Ground-state conditions that use the Hamiltonian: 6 electrons in 5 orbitals of formaldehyde oxide with its C–O2 bond stretched to 2.50 Å

Formaldehyde oxide (CH₂O₂, SMILES C=[O+][O-], with its heavy atoms numbered from the left), with its C–O2 bond stretched from 1.25 to 2.50 Å. Bond lengths in Å: C–H4 1.08. We keep 6 electrons in 5 atom-centred combinations of RHF/cc-pVDZ orbitals, and freeze the other 18. They are 1 = sp(C→H4), 2 = s(H4), 3 = p(O2), 4 = sp(C), 5 = p(C).

H = Σ h_pq E_pq + ½ Σ (pq|rs)(E_pq E_rs − δ_qr E_ps), where E_pq = a_p†a_q + b_p†b_q, and a and b annihilate up and down electrons. Our bounds are for this finite model, defined by these rounded integrals, with h_pq = h_qp, (pq|rs) = (qp|rs) = (rs|pq) and all others zero. All energies are in millihartree.
h11 = −2465, h22 = −1908, h33 = −2269, h44 = −2396, h55 = −2250, h12 = −415, h14 = −145, h24 = −79, h35 = −3
(11|11) = 810, (11|22) = 504, (11|33) = 195, (11|44) = 535, (11|55) = 609, (22|22) = 801, (22|33) = 159, (22|44) = 338, (22|55) = 377, (33|33) = 827, (33|44) = 256, (33|55) = 203, (44|44) = 613, (44|55) = 527, (55|55) = 610
(12|12) = 16, (14|14) = 45, (15|15) = 66, (24|24) = 10, (25|25) = 4, (34|34) = 1, (45|45) = 62
(11|12) = 10, (11|14) = 33, (11|35) = −3, (22|12) = 29, (22|14) = 25, (22|24) = −38, (22|35) = −1, (33|12) = −4, (33|14) = −2, (33|24) = 9, (33|35) = −6, (44|12) = −16, (44|14) = 19, (44|24) = 24, (55|12) = −9, (55|14) = 17, (55|24) = 12, (55|35) = −2
(12|14) = 4, (12|24) = −4, (13|15) = −1, (13|45) = −1, (14|24) = −5, (15|25) = 3, (15|45) = 32, (25|45) = 4, (34|45) = 1

We want to raise a lower bound on the energy E of the lowest singlet by using that it is an eigenstate, and not just any state. The variational 2-RDM (two-electron reduced density matrix) lower bound, or bootstrap, is a semidefinite program. Its unknowns are the one- and two-body moments (expectation values), and it minimizes ⟨H⟩ under conditions that the true state meets. The moments that it finds, the minimizer, need not be those of any state. They can be taken real, and averaged over spin rotations and the changes of orbitals' signs that leave H unchanged. They obey the sum rules ⟨N⟩ = 6, ⟨E_pq N⟩ = 6⟨E_pq⟩ and ⟨S²⟩ = 0, with ⟨b_p†a_q S₊⟩ = 0 since S₊ = Σ a_p†b_p annihilates a singlet. The usual conditions are ⟨O†O⟩ ≥ 0 for every O that removes two electrons (the P condition), adds two (Q) or moves one (G), and each splits into a singlet and a triplet block by the spin of O. We first tried the removal, attachment and spin-flip conditions below on top of P, Q and G, with thresholds just under the exact ones, but together they closed under 1% of the gap. So, to give them more to do, we start with Q alone. At each step we try further conditions, going on to larger ones, up to a limit, if none gains much. We shortlist them by their results, and from that list keep the cheapest that gains at least half as much as the best.

For orbital 1, say, α1 = a1†a1, β1 = b1†b1, α1′ = 1 − α1, n1 = E11, m1 = 2 − n1, q1 = n1 − 1, S1 is its spin, and s1 and d1 project on single and double occupation. A configuration lists the number of electrons in each orbital. The upper bound comes from a trial state, here the lowest singlet eigenvector, at −9068.836. Its main configurations, with their weights rounded down, are 11220 55.5%, 20220 26.0%, 02220 14.5%, 11202 2.0%, 20202 0.87%, 02202 0.54%. Numbers are computed in floating point unless they are called proved. Proved bounds are rounded outwards. Unproved energies and gains can be off by 1 in their last digit, as we round them so that they add up. Working uses the printed numbers, an expectation value given without working uses the unrounded moments, and a 0 may be a small number rounded.

If O takes the state into sectors whose energies are all at least E + Δ, then ⟨O†[H, O]⟩ ≥ Δ⟨O†O⟩. With O a combination of single annihilators (removal) or creators (attachment), this is a matrix condition on the two-body moments, as in the extended Koopmans theorem. For spin flips, O is a combination of the a_p†b_q, and we add the same inequality for O†, which cancels the three-body terms.

We need proved thresholds Δ. The trial state proves E ≤ −9068.836, and P, Q and G prove these bounds on the neighbouring sectors, all rounded outwards.
Removing an electron gives a doublet, at least −8678.836. So removal energies are at least −8678.836 − (−9068.836) ≥ 390.
Adding an electron gives a doublet, at least −8974.096. So attachment energies are at least −8974.096 − (−9068.836) ≥ 94.
Flipping a spin gives a triplet, at least −9074.984. So spin-flip energies are at least −9074.984 − (−9068.836) ≥ −7.

Step 1. Q alone gives −9307.383, which leaves a gap of 238.547. We show a few of the moments, rounded, in units of 10⁻³. We mostly pick ones that differ a lot from the trial state's, or that a test below depends on.
moment | meaning | trial state | minimizer
d5 | p(C) doubly occupied | 36 | −999
q1 | excess electrons in sp(C→H4) | 118 | 462
s2 | s(H4) singly occupied | 577 | 1460
q1n5 | excess electrons in sp(C→H4) times electrons in p(C) | 5 | 537
S1·S5 | spin correlation of sp(C→H4) and p(C) | 0 | −403
S2·S5 | spin correlation of s(H4) and p(C) | 0 | −1094
E24 | an electron from sp(C) to s(H4) | −5 | 63
Against the trial state, the minimizer changes the terms of H that move no electrons by −379.04. Among the others, it saves most on moving an electron from sp(C) to s(H4) (−11.61), then a pair from sp(C→H4) to s(H4) (−6.47).

The largest Δ at which each condition holds in the trial state is 406 for removal, 116 for attachment and 0 for spin flips, and in the minimizer 331, 318 and −42. That leaves out the eigenvectors of the right-hand side's matrix with eigenvalues under 0.0001.

At each step we search separately for broken removal, attachment and spin-flip inequalities, and reserve up to two numbered tests for them in this step, and up to one in each later step, even if other kinds of test promise more. To find the other numbered tests, we scan thousands of simple inequalities at the minimizer, and pick a few that it breaks, favouring short ones with a large estimated gain.

(1) This tests the energy of flipping a spin in p(C), with O = a5†b5. We write out the commutator's largest terms, with the moments as plain numbers, and add the others last.
⟨[O†, [H, O]]⟩ = ⟨176 S1·S5 + (32/3) S2·S5 − 8 E51E25 − 4 E21n5 − (256/3) E54E15 − (128/3) E14n5 − (32/3) E54E25 + …⟩ = 176(−0.4029) + (32/3)(−1.0943) − 8(−0.8858) − 4(−0.8842) − (256/3)(0.0383) − (128/3)(0.0381) − (32/3)(−0.063) + 0.65 ≈ −75.53
⟨O†O + OO†⟩ = ⟨n5 − 2 d5⟩ = 1.9989
With Δ = −7, ⟨[O†, [H, O]]⟩ − Δ⟨O†O + OO†⟩ = −75.53 + 7(1.9989) ≈ −61.54, which is impossible. The trial state gives 0.73.

(2) This tests the energy of removing an electron from sp(C→H4) and sp(C), with O = −b1 + 2 b4.
⟨O†[H, O]⟩ = ⟨1335 − 2215 q1 − 1499 q2 + 301 E21 − 221 q1q2 + 372 s1 − 287 q1n5 + …⟩ = 1335 − 2215(0.4624) − 1499(−0.4597) + 301(0.8858) − 221(−0.9973) + 372(0.5376) − 287(0.5374) + (−50.81) ≈ 1481.85
⟨O†O⟩ = ⟨9/2 + ½ q1 − 2 m4 − 2 E14⟩ = 4.8022
With Δ = 390, ⟨O†[H, O]⟩ − Δ⟨O†O⟩ = 1481.85 − 390(4.8022) ≈ −391.01, which is impossible. The trial state gives 78.67. Mixing in 391.01/469.68 ≈ 83% of the trial state would repair it, so alone it can close at most that much of the gap.

(3) This tests the amplitude for moving an electron from sp(C→H4) to s(H4) with the P operators u = a2b2, v = a1b2 and w = b1a2.
⟨u†u⟩ = ⟨α2β2⟩ = ⟨½ + ½ q2 − ½ s2⟩ = 500 + ½(−460) − ½(1460) = −460, which is already impossible
⟨v†v⟩ = ⟨α1β2⟩ = ⟨¼ + ¼ q1 + ¼ q2 + ¼ q1q2 − ⅓ S1·S2⟩ = 250 + ¼(462) + ¼(−460) + ¼(−997) − ⅓(0) = 1.25
⟨w†w⟩ = ⟨β1α2⟩ = ⟨¼ + ¼ q1 + ¼ q2 + ¼ q1q2 − ⅓ S1·S2⟩ = 250 + ¼(462) + ¼(−460) + ¼(−997) − ⅓(0) = 1.25
⟨u†v⟩ = ⟨a2†a1β2⟩ = ⟨½ E21n2⟩ = ½(886) = 443
⟨u†w⟩ = ⟨−b2†b1α2⟩ = ⟨−½ E21n2⟩ = −½(886) = −443
⟨v†w⟩ = ⟨−a1†b2†b1a2⟩ = ⟨⅔ S1·S2⟩ = ⅔(0) = 0
For O = 3u − v + w, ⟨O†O⟩ = 9(−460) + 1.25 + 1.25 − 6(443) + 6(−443) − 2(0) = −9453.5, which is impossible. The trial state gives 14.7.

Erdahl's T2 condition is ⟨O†O + OO†⟩ ≥ 0 for any sum O of products of a creator followed by two annihilators. The three-body terms cancel. T2′ extends T2 by letting each of its two squares add its own single annihilators, on any of the same orbitals, to O.
A condition's cost is its number of Lagrange multipliers: one for an equation or inequality, and r(r + 1)/2 for each spin block with r rows, which makes 1000 for P, Q and G. Its least eigenvalue is that of its matrix at the current minimizer, in the moments' units, with a row for each distinct product of operators. Its gain is the rise in the bound when we add it and solve again.
condition | cost | least eigenvalue | gain
(1) alone | 1 | – | 44.503
(2) alone | 1 | – | 22.624
(3) alone | 1 | – | 149.792
attachment energies ≥ 94 | 15 | – | 0.000
removal energies ≥ 390 | 15 | – | 24.427
(3) for every choice of orbitals | 20 | – | 150.261
triplet P | 55 | 0 | 0.000
singlet P | 120 | −1000 | 230.349
spin-flip energies ≥ −7 | 325 | – | 57.705
triplet G | 325 | −1000 | 231.027
singlet G | 325 | −2000 | 231.347
all of T2′ | 10455 | −2418 | 238.547
We keep (3) alone, and the gap falls to 88.755.

Step 2.
moment | meaning | trial state | minimizer
d5 | p(C) doubly occupied | 36 | 310
q1n5 | excess electrons in sp(C→H4) times electrons in p(C) | 5 | −457
S1·S5 | spin correlation of sp(C→H4) and p(C) | 0 | 244
E24 | an electron from sp(C) to s(H4) | −5 | 99
E51² | a pair from sp(C→H4) to p(C) | −29 | −998

(4) Let F be the part of H on sp(C→H4) and p(C), with the mean field of electrons outside (1 in orbital 2, 2 in orbital 3, 2 in orbital 4), which makes h11 = −554, h55 = −477 and h15 = 0.
Diagonalizing it for each number of electrons and spin that can occur there, and rounding down to eighths, shows that F is at least: (0, 0) 0, (1, ½) −554, (2, 0) −391, (2, 1) −488, (3, ½) 254, (4, 0) 1662.
With X = n1 + n5 − 1 and T = S1 + S5, it follows that F ≥ L = −496 − 196 X + 300 X² − 78 T². This is a subsystem constraint.
As plain numbers, the minimizer has ⟨F⟩ = −504.05, ⟨X⟩ = 0.2772, ⟨X²⟩ = 0.4542 and ⟨T²⟩ = 0.5902, so ⟨F − L⟩ = −504.05 + 496 + 196(0.2772) − 300(0.4542) + 78(0.5902) ≈ −43.94, which is impossible. The trial state gives 23.75.

(5) The spin of sp(C→H4) can couple to p(C) only while that holds one electron, and S1·S5 is −¾ in a singlet and ¼ in a triplet. So S1·S5 ≤ ¼ s5.
⟨¼ s5 − S1·S5⟩ = ¼(−367) − 244 ≈ −336, which is impossible. The trial state gives 0.4.

We can ask that a few orbitals have a positive reduced density matrix, with only the electron numbers and spins that the other orbitals can complete. Its higher moments are new unknowns, shared with any other condition on those orbitals. The stability condition is ⟨[O†, [H, O]]⟩ ≥ 0 for every combination O of the E_pq, which keeps N and S and so can't lower the energy. A density matrix has a row for each allowed state. Higher moments are chosen to make the least eigenvalue as large as possible, even where kept conditions share them.
To search for good orbitals for a type of condition, we estimate the gains of many choices, solve with up to three of the most promising, and list the best. Other candidates may just take the orbitals of a numbered test. In all we solve with 15 conditions, and list 12. From a long list like this one we also drop some at random, but never the best of all.
condition | cost | least eigenvalue | gain
attachment energies ≥ 94 | 15 | – | 0.000
removal energies ≥ 390 | 15 | – | 0.000
density matrix of {1,5} | 15 | −168 | 29.599
density matrix of {1,2} | 15 | −107 | 33.920
(5) for every choice of orbitals | 20 | – | 21.293
triplet P | 55 | 0 | 0.000
singlet P | 120 | −870 | 80.557
stability condition | 325 | – | 0.952
spin-flip energies ≥ −7 | 325 | – | 5.493
singlet G | 325 | −1347 | 82.620
triplet G | 325 | −876 | 84.146
all of T2′ | 10455 | −1990 | 88.755
The last addition has cut the gain of removal energies ≥ 390 from 24.427 to 0.000. We keep singlet P, and the gap falls to 8.198.

Step 3. The unit is now 10⁻⁵.
moment | meaning | trial state | minimizer
m3 | holes in p(O2) | 148 | 172
n5 | electrons in p(C) | 7271 | 5839
S1·S5 | spin correlation of sp(C→H4) and p(C) | 1 | 900
S2·S4 | spin correlation of s(H4) and sp(C) | −29 | 759
E14 | an electron from sp(C) to sp(C→H4) | 845 | 1441

(6) This tests the energy of adding an electron to p(O2), with O = a3†.
⟨O†[H, O]⟩ = ⟨−288.5 m3 + 7 E53 + 101.5 m3n5 + 97.5 q1m3 + 79.5 q2m3 + 0.5 E13E51 − 4 E21m3 + …⟩ = −288.5(0.00172) + 7(0.05672) + 101.5(0.0017) + 97.5(−0.00043) + 79.5(0.00046) + 0.5(−0.02554) − 4(0.00164) + (−0.007) ≈ 0.042
⟨O†O⟩ = ⟨½ m3⟩ = 0.00086
With Δ = 94, ⟨O†[H, O]⟩ − Δ⟨O†O⟩ = 0.042 − 94(0.00086) ≈ −0.039, which is impossible. The trial state gives 0.01. So alone it can close at most 0.039/0.049 ≈ 80% of the gap.

(7) The spin of p(C) can't pair fully with p(O2) and sp(C) at once. They have spin j ≤ 1, and its product with a spin ½ is at least −(j + 1)/2. So S5·(S3 + S4) ≥ −s5.
⟨s5 + S3·S5 + S4·S5⟩ = −1134 + (−131) + 162 = −1103, which is impossible. The trial state gives 37.

Braces limit O to some orbitals.
We solve with 11 conditions, and list 10.
condition | cost | least eigenvalue | gain
(6) alone | 1 | – | 0.005
T2′ on {4} | 6 | −559 | 0.764
attachment energies ≥ 94 | 15 | – | 0.006
removal energies ≥ 390 | 15 | – | 0.000
(7) for every choice of orbitals | 30 | – | 1.880
triplet P | 55 | 0.82 | 0.000
spin-flip energies ≥ −7 | 325 | – | 0.000
singlet G | 325 | −1700 | 4.406
triplet G | 325 | −1268 | 6.226
all of T2′ | 10455 | −4480 | 8.198
We keep triplet G, and the gap falls to 1.972.

Step 4. The unit is now 10⁻⁴.
moment | meaning | trial state | minimizer
q1m4 | excess electrons in sp(C→H4) times holes in sp(C) | 75 | −83
q1n5 | excess electrons in sp(C→H4) times electrons in p(C) | 47 | −103
q2n5 | excess electrons in s(H4) times electrons in p(C) | −86 | 79
S4·S5 | spin correlation of sp(C) and p(C) | 0 | −36
E51E54 | electrons from sp(C→H4) to p(C) and from sp(C) to p(C) | −24 | −243
Against the trial state, the minimizer changes the terms of H that move no electrons by −2.65. Among the others, it saves most on moving two electrons from sp(C→H4) and sp(C) to p(C) (−1.40), then an electron from sp(C) to sp(C→H4) (−0.85).

(8) This tests the amplitude for moving an electron from sp(C→H4) to s(H4) with the T2 operators u = b4†a1a2, v = b5†a2a5, w = b1†a2a4 and x = b2†a2a4, writing (u,v) for ⟨u†v + vu†⟩.
(u,u) = ⟨α1α2β4′ + α1′α2′β4⟩ = ⟨¼ − ¼ q1 − ¼ q2 + ¼ q1q2 + ¼ q1m4 + ¼ q2m4 + ⅓ S1·S2 + ⅓ S1·S4 + ⅓ S2·S4⟩ = 5
(v,v) = ⟨α2α5β5′ + α2′α5′β5⟩ = ⟨½ n5 − d5 + ⅔ S2·S5⟩ = 21
(w,w) = ⟨β1′α2α4 + β1α2′α4′⟩ = ⟨¼ − ¼ q1 + ¼ q2 − ¼ q1q2 + ¼ q1m4 − ¼ q2m4 + ⅓ S1·S2 + ⅓ S1·S4 + ⅓ S2·S4⟩ = 1432
(x,x) = ⟨α2β2′α4 + α2′β2α4′⟩ = ⟨½ s2 + ⅔ S2·S4⟩ = 2941
(u,v) = ⟨a1†b5†b4a5⟩ = ⟨⅙ E14n5 + ⅓ E54E15⟩ = −16
(u,w) = ⟨a1†b1†b4a4⟩ = ⟨½ E14²⟩ = −55
(u,x) = ⟨a1†b2†b4a4⟩ = ⟨½ E14E24⟩ = 151
(v,w) = ⟨−a5†b1†b5a4⟩ = ⟨−⅙ E14n5 − ⅓ E54E15⟩ = 16
(v,x) = ⟨−a5†b2†b5a4⟩ = ⟨−⅙ E24n5 − ⅓ E54E25⟩ = 13
(w,x) = ⟨−b2†b1α2 + b2†b1α4′⟩ = ⟨−½ E21n2 + ⅓ E21m4 − ⅙ E24E41⟩ = −1932
For O = 16u + 9v − 5w − 4x, (O,O) = 256(5) + 81(21) + 25(1432) + 16(2941) + 288(−16) − 160(−55) − 128(151) − 90(16) − 72(13) + 40(−1932) = −8955, which is impossible. The trial state gives 2035. So alone it can close at most 8955/10990 ≈ 81% of the gap.

T1 is like T2, but for products of three annihilators.
(9) This tests the amplitude for moving an electron from sp(C) to sp(C→H4) with the T1 operators u = a1a2b5, v = a1b4a5, w = b1a4a5 and x = a2b4a5.
(u,u) = ⟨α1α2β5 + α1′α2′β5′⟩ = ⟨¼ − ¼ q1 − ¼ q2 + ¼ q1q2 + ¼ q1n5 + ¼ q2n5 + ⅓ S1·S2 − ⅓ S1·S5 − ⅓ S2·S5⟩ = 0
(v,v) = ⟨α1β4α5 + α1′β4′α5′⟩ = ⟨¼ m4 + ¼ n5 − ¼ q1m4 + ¼ q1n5 − ¼ m4n5 − ⅓ S1·S4 + ⅓ S1·S5 − ⅓ S4·S5⟩ = 38
(w,w) = ⟨β1α4α5 + β1′α4′α5′⟩ = ⟨¼ m4 + ¼ n5 − ¼ q1m4 + ¼ q1n5 − ¼ m4n5 − ⅓ S1·S4 − ⅓ S1·S5 + ⅓ S4·S5⟩ = 3
(x,x) = ⟨α2β4α5 + α2′β4′α5′⟩ = ⟨¼ m4 + ¼ n5 − ¼ q2m4 + ¼ q2n5 − ¼ m4n5 − ⅓ S2·S4 + ⅓ S2·S5 − ⅓ S4·S5⟩ = 21
(u,v) = ⟨−a2†b5†b4a5⟩ = ⟨−⅙ E24n5 − ⅓ E54E25⟩ = 13
(u,w) = 0
(u,x) = ⟨a1†b5†b4a5⟩ = ⟨⅙ E14n5 + ⅓ E54E15⟩ = −16
(v,w) = ⟨−a1†b4†b1a4⟩ = ⟨⅔ S1·S4⟩ = −11
(v,x) = ⟨−a2†a1β4′ + a2†a1α5⟩ = ⟨−⅓ E21m4 + ⅙ E21n5 + ⅙ E24E41 − ⅙ E51E25⟩ = 3
(w,x) = ⟨−a2†b4†b1a4⟩ = ⟨⅙ E21m4 − ⅓ E24E41⟩ = 1
For O = 2u − v − w + x, (O,O) = 4(0) + 38 + 3 + 21 − 4(13) − 4(0) + 4(−16) + 2(−11) − 2(3) − 2(1) = −84, which is impossible. The trial state gives 6.

Three sets in braces give the orbitals for each of O's three factors.
condition | cost | least eigenvalue | gain
(8) alone | 1 | – | 0.580
(9) with any coefficients | 10 | −13 | 0.257
(8) with any coefficients | 10 | −24 | 0.704
attachment energies ≥ 94 | 15 | – | 0.006
removal energies ≥ 390 | 15 | – | 0.000
T1 on {5}{1,2}{2,4} | 34 | −23 | 0.281
T2′ on {1,2}†{1}{2} | 39 | −0.69 | 0.012
triplet P | 55 | 0.04 | 0.000
singlet G | 325 | −21 | 0.336
spin-flip energies ≥ −7 | 325 | – | 0.000
all of T2′ | 10455 | −120 | 1.972
We keep all of T2′, and the gap falls to 0.000.

How much does the threshold matter? The least spin-flip energy, from the sectors' lowest eigenvalues, is −4.1. We impose the spin-flip condition with several thresholds, valid or not.
Δ | bound at the start | with our other additions
−57 | −9307.383 | −9068.836
−7 | −9249.678 | −9068.836
4 | −9239.695 | −9066.834
49 | −9206.085 | over 100 above the trial state
99 | over 100 above the trial state | over 100 above the trial state
From Δ = 4 on, a result lies above the trial state's −9068.836. So a threshold that is only guessed can give a false bound.

Our four additions cost 10901. Leaving out each addition in turn would lose 0.000, 0.000, 0.000 and 1.972. So triplet G, for one, could now be dropped. For comparison, P, Q and G leave 1.636 alone, or 0.000 with all of T2′.

For the conditions that we kept, the Lagrange multipliers write H as a constant plus terms with nonnegative expectation values (a sum-of-squares certificate, too long to print). Rounding them and the trial state, checking in exact arithmetic and rounding the result outwards proves −9068.837 ≤ E ≤ −9068.836.